The Jordan–Wigner solution of the XY model in a field on an open chain of six sites

Each site has a spin ½ with Pauli matrices X, Y, Z, and a string is a product of these. Enclose the lowest eigenvalue E₀ of
  (a) H = −X₁X₂ + X₂X₃ − X₃X₄ + X₄X₅ − X₅X₆ − Y₁Y₂ + Y₂Y₃ + Y₃Y₄ + Y₄Y₅ − Y₅Y₆ − 2Z₁ − Z₂ − 2Z₃ − 2Z₄ − Z₅ − 2Z₆
  (b) H = X₁X₂ − 2X₂X₃ + X₃X₄ − 2X₄X₅ + X₅X₆ − Y₁Y₂ + 2Y₂Y₃ − Y₃Y₄ + 2Y₄Y₅ − Y₅Y₆ − 3Z₁ − Z₂ − Z₃ − Z₄ − Z₅ − 3Z₆

Bounds, including intermediate ones, are rounded outwards (lower ones down, upper ones up). Percentages come from the rounded numbers as printed.

(a) Let aⱼ = Z₁⋯Zⱼ₋₁Xⱼ and bⱼ = Z₁⋯Zⱼ₋₁Yⱼ, which all anticommute and square to 1. Then X₁X₂ = ia₂b₁, X₂X₃ = ia₃b₂, X₃X₄ = ia₄b₃, X₄X₅ = ia₅b₄, X₅X₆ = ia₆b₅, Y₁Y₂ = ia₁b₂, Y₂Y₃ = ia₂b₃, Y₃Y₄ = ia₃b₄, Y₄Y₅ = ia₄b₅, Y₅Y₆ = ia₅b₆, Z₁ = −ia₁b₁, Z₂ = −ia₂b₂, Z₃ = −ia₃b₃, Z₄ = −ia₄b₄, Z₅ = −ia₅b₅, Z₆ = −ia₆b₆. So H = Σ Mⱼₖ iaⱼbₖ. Rotating the a's and the b's separately makes M diagonal, so the levels are Σ ±ε over its singular values ε.

Here M = [[2, −1, 0, 0, 0, 0], [−1, 1, 1, 0, 0, 0], [0, 1, 2, 1, 0, 0], [0, 0, −1, 2, 1, 0], [0, 0, 0, 1, 1, −1], [0, 0, 0, 0, −1, 2]] and MMᵀ = [[5, −3, −1, 0, 0, 0], [−3, 3, 3, −1, 0, 0], [−1, 3, 6, 0, 1, 0], [0, −1, 0, 6, 3, −1], [0, 0, 1, 3, 3, −3], [0, 0, 0, −1, −3, 5]], with characteristic polynomial x⁶ − 28x⁵ + 282x⁴ − 1206x³ + 1877x² − 86x + 1 = (x³ − 14x² + 43x − 1)². Its roots x = ε² give
  0.15 < ε < 0.16, twice, where x³ − 14x² + 43x − 1 goes from about −0.040 to 0.092
  2.12 < ε < 2.13, twice, where it goes from about 0.25 to −0.70
  3.07 < ε < 3.08, twice, where it goes from about −2.1 to 0.73
The lowest level is at least −0.16 − 0.16 − 2.13 − 2.13 − 3.08 − 3.08 = −10.74 and at most −10.680.

So −10.740 ≤ E₀ ≤ −10.680, and the gap 2ε to the next level is at least 0.3. The term-by-term bound, −20, is 86% deeper than this lower bound.

(b) Here M = [[3, −1, 0, 0, 0, 0], [1, 1, 2, 0, 0, 0], [0, −2, 1, −1, 0, 0], [0, 0, 1, 1, 2, 0], [0, 0, 0, −2, 1, −1], [0, 0, 0, 0, 1, 3]] and MMᵀ = [[10, 2, 2, 0, 0, 0], [2, 6, 0, 2, 0, 0], [2, 0, 6, 0, 2, 0], [0, 2, 0, 6, 0, 2], [0, 0, 2, 0, 6, −2], [0, 0, 0, 2, −2, 10]], with characteristic polynomial x⁶ − 44x⁵ + 772x⁴ − 6880x³ + 32704x² − 78336x + 73984 = (x³ − 22x² + 144x − 272)². Its roots x = ε² give
  1.82 < ε < 1.83, twice, where x³ − 22x² + 144x − 272 goes from about −0.055 to 1.1
  2.65 < ε < 2.66, twice, where it goes from about 0.62 to −0.29
  3.4 < ε < 3.41, twice, where it goes from about −2.5 to 0.034
The lowest level is at least −1.83 − 1.83 − 2.66 − 2.66 − 3.41 − 3.41 = −15.8 and at most −15.740.

So −15.800 ≤ E₀ ≤ −15.740, and the gap 2ε to the next level is at least 3.64. The term-by-term bound, −24, is 52% deeper than this lower bound.